Positive kernels for the spin-1 chain with Ising couplings (3/4)^(r − 1) and a transverse field

Each site n ∈ ℤ has a spin Sₙ of length 1 (ħ = 1), and

H = Σₙ Σᵣ J(r) SˣₙSˣₙ₊ᵣ + Σₙ [−0.5 Sᶻₙ],

with J(r) = (3/4)^(r − 1) for every r ≥ 1. Bound the ground-state energy per site, e, with no cut-off on the range.

Bounds are rounded outwards (lower ones down, upper ones up), and each term of a lower bound is rounded down. Gaps and percentages come from the printed numbers.

For a block of ℓ adjacent spins with total spin T, let Q(ℓ) = (Tˣ)² ≥ 0. Summed over positions, it holds each pair at distance r < ℓ with weight 2(ℓ − r), and each (Sˣₙ)² with weight ℓ. Since J = 1, 3/4, 9/16, 27/64, 81/256, 243/1024, … is convex, the numbers a(ℓ) = [J(ℓ − 1) − 2J(ℓ) + J(ℓ + 1)]/2 are positive: a(4) = 9/512, a(5) = 27/2048, a(6) = 81/8192, a(7) ≈ 0.00742, …. Per site, the sum of a(ℓ)Q(ℓ) over ℓ ≥ 4 is ½G(0) (Sˣₙ)² + Σᵣ G(r) SˣₙSˣₙ₊ᵣ, where G equals J for r ≥ 3 and continues inwards along a straight line, G(2) = 45/64, G(1) = 27/32 and G(0) = 63/64. G is called a positive kernel because this operator is nonnegative.

Taking that operator out of H leaves J − G = 5/32 at r = 1 and 3/64 at r = 2, the short-range terms, and the self-energy −(63/128) (Sˣₙ)². This is the sum of the translates of

K = (5/64) (Sˣ₁Sˣ₂ + Sˣ₂Sˣ₃) + (3/64) Sˣ₁Sˣ₃ − (1/6) (Sᶻ₁ + Sᶻ₂ + Sᶻ₃) − (21/128) [(Sˣ₁)² + (Sˣ₂)² + (Sˣ₃)²],

and so at least K's lowest level per site. The sectors of K begin at −0.8289 for even parity of the number of steps down from all spins up and −0.771 for odd. So e ≥ −0.8289.

A matrix-product state of bond dimension 24, with blocks of over 49 spins bounded piecewise by Cauchy–Schwarz, gives e ≤ −0.698. It has ⟨Q(4)⟩ = 0.91, ⟨Q(5)⟩ = 1.18, ⟨Q(6)⟩ = 1.15, ⟨Q(7)⟩ = 1.36 and ⟨Q(12)⟩ = 1.79. Its Σ a(ℓ)⟨Q(ℓ)⟩ over 4 ≤ ℓ ≤ 49 is 0.0908, which is 69% of the gap from −0.698 down to −0.8289.

Using only blocks with ℓ ≥ 6 gives G(0), …, G(4) ≈ 0.7119, 0.6328, 0.5537, 0.4746, 0.3955, so J − G ≈ 0.3672, 0.1963, 0.0879, 0.0264. Sharing each remaining term unevenly among its copies on five spins gives

K = 0.065 Sˣ₁Sˣ₂ + 0.12 Sˣ₂Sˣ₃ + 0.1172 Sˣ₃Sˣ₄ + 0.065 Sˣ₄Sˣ₅ + 0.06 Sˣ₁Sˣ₃ + 0.0763 Sˣ₂Sˣ₄ + 0.06 Sˣ₃Sˣ₅ + 0.04395 Sˣ₁Sˣ₄ + 0.04395 Sˣ₂Sˣ₅ + 0.0264 Sˣ₁Sˣ₅ − 0.005 Sᶻ₁ − 0.14 Sᶻ₂ − 0.21 Sᶻ₃ − 0.14 Sᶻ₄ − 0.005 Sᶻ₅ + 0.01 (Sˣ₁)² − 0.105 (Sˣ₂)² − 0.166 (Sˣ₃)² − 0.105 (Sˣ₄)² + 0.01 (Sˣ₅)².

The sectors of K begin at −0.77483 for even parity and −0.773 for odd. So e ≥ −0.7749 − 0.0002 (rounding of the couplings) = −0.7751.

Below, couplings that fit in a cluster are bounded by minimizing over density matrices with equal left and right marginals. The longer ones are each set to their least value, −J(r), or absorbed in a kernel that equals J at those distances. It is the straight line, or an optimized one that may hold any squares of weighted sums of 25 adjacent spins. A gap is the distance to −0.698 as a fraction of |e| ≈ 0.698.

spins | ΣJ beyond the cluster | bond by bond | gap | straight line | gap | optimized | gap | its time
3 | 2.3 | −3.141 | 350% | −0.827 | 18% | −0.788 | 13% | 0.05 s
4 | 1.7 | −2.584 | 270% | −0.798 | 14% | −0.767 | 9.9% | 0.1 s
5 | 1.3 | −2.087 | 199% | −0.775 | 11% | −0.750 | 7.4% | 2 s

Altogether −0.750 ≤ e ≤ −0.698. The lower bound comes from the table's optimized entry for five spins, by a separate certificate that is not printed. On five spins the optimized kernel leaves a gap of 0.052, 27 times smaller than the 1.389 from bounding far bonds one by one. The kernels there, and the uncertified means of SˣₙSˣₙ₊ᵣ, are:

r | J | straight-line G | optimized G | mean with the optimized G | in the trial state
0 | – | 0.71 | 0.60 | – | –
1 | 1.0 | 0.63 | 0.57 | −0.298 | −0.479
2 | 0.75 | 0.55 | 0.51 | 0.030 | 0.274
3 | 0.56 | 0.47 | 0.46 | 0.030 | −0.233
4 | 0.42 | 0.40 | 0.39 | −0.298 | 0.178